A moment hierarchy for spins 1 on a 14-site fragment of the square lattice

All 14 sites have spin s = 1. H = Σ J Sᵢ·Sⱼ over 17 bonds:
J = 1 on the path 5–6–…–10, 1–2, 1–5, 2–6, 3–4, 3–9, 4–10, 5–11, 6–12, 9–13, 10–14, 11–12, 13–14
It has 4,782,969 states and 8 site symmetries. Enclose its ground-state energy E₀.

Bounds are rounded outwards (lower ones down, upper ones up). Gaps and percentages come from the printed bounds.

Luttinger–Tisza. As a matrix, J + diag(μ) ⪰ 0 for μ = 2 on {1,2,3,4,7,8,11,12,13,14}, 3 on {5,10} and 4 on {6,9}. Then H + ½Σ μSᵢ² is a sum of squares, and E₀ ≥ −½Σ μ s(s+1) = −½(10×2×2 + 2×3×2 + 2×4×2) ≥ −34.000. With s² instead, unentangled states have ⟨H⟩ ≥ −17.000.

Or split H into solvable pieces and their symmetry images, and add up the minima. S(A) sums the spins on the sites A:
  S₆·S(2,5,7,12) ≥ −1×(4 + 1) = −5; likewise S₉·S(3,8,10,13)
  S₁·S(2,5) ≥ −1×(2 + 1) = −3; likewise S₄·S(3,10), S₁₁·S(5,12) and S₁₄·S(10,13)
  S₇·S₈ ≥ −1×(1 + 1) = −2
So E₀ ≥ −2×5 − 4×3 − 2 = −24. Luttinger–Tisza's optimum would make S₆·S(2,5,7,12) ≈ −8.0, below its minimum.

Singlets on 1–2, 3–4, 5–11, 6–12, 7–8, 9–13, 10–14 give E₀ ≤ −7×2 = −14.

Matrix-product states of spin 0 keeping 10 and 30 multiplets (0.7 s) certify E₀ ≤ −22.521 and −22.522. From below, minimize ⟨H⟩ over moments that obey ⟨O†O⟩ ≥ 0 for O in a growing span of operators, and two commutator conditions that any ground state meets. Quadratics are Sᵢ·Sⱼ, Sᵢ×Sⱼ and the symmetric traceless tensors SᵢᵃSⱼᵇ (also with i = j). Gaps are relative to the best trial energy, −22.522:
  the identity and the 14 spins, which is Luttinger–Tisza with the best μ (28 moments, <0.1 s): E₀ ≥ −34.000, gap 51%
  + quadratics on the 17 bonds (193 moments, 0.1 s): E₀ ≥ −23.066, gap 2.4%
  + quadratics on 37 pairs within distance 2 (476 moments, 0.3 s): E₀ ≥ −22.715, gap 0.86%
  + quadratics on all 91 pairs (888 moments, 1 s): E₀ ≥ −22.649, gap 0.56%
  + ⟨[H, Sᵢ·Sⱼ×Sₖ]⟩ = 0 (888 moments, 1 s): E₀ ≥ −22.636, gap 0.51%
  + ⟨[O†, [H, O]]⟩ ≥ 0 (888 moments, 4 s): E₀ ≥ −22.605, gap 0.37%
  + Sᵢ(Sⱼ·Sₖ) and Sᵢ·Sⱼ×Sₖ on connected sites (2055 moments, 9 s): E₀ ≥ −22.535, gap 0.058%
So −1.6097 ≤ E₀/14 ≤ −1.6087. Entanglement gains at least −17 + 22.522 = 5.522, and the enclosure's width, 0.013, is 0.24% of that.

The quadratics gain 11.351 in reaching −22.649. That bound falls to −23.302 (6% of the gain lost) without Sᵢ·Sⱼ, falls to −26.646 (35% of the gain lost) without Sᵢ×Sⱼ and barely changes without the tensors.

Uncertified mean ⟨Sᵢ·Sⱼ⟩ in the last relaxation (trial state in brackets), for 33 of the 91 pairs:
  distance 1: −1.556 (−1.557) on 4 pairs like 1–2, −1.322 (−1.322) on 4 pairs like 1–5, −1.239 (−1.238) on 4 pairs like 2–6, −1.186 (−1.186) on 2 pairs like 5–6, −1.036 (−1.034) on 2 pairs like 6–7, −1.619 (−1.614) on 7–8
  distance 2: 0.926 (0.927) on 4 pairs like 1–6
  distance 3: −0.670 (−0.671) on 4 pairs like 1–7
  distance 4: 0.584 (0.585) on 4 pairs like 1–8
  distance 5: −0.376 (−0.376) on 4 pairs like 1–9
The pieces' gap of 6.6% arises as the trial state's unrounded correlations give S₆·S(2,5,7,12) ≈ −4.70 against −5, S₁·S(2,5) ≈ −2.88 against −3 and S₇·S₈ ≈ −1.61 against −2.

With ⟨H⟩ at most the trial energy, quadratics and commutators certify that in any ground state ⟨Sᵢ·Sⱼ⟩, averaged over the 2 pairs like 6–7, is in [−1.15, −0.907], out of [−2, 1]. Likewise S(S+1) ≤ 0.9, so the total spin is 0. As no loop is frustrated, Lieb–Mattis agrees.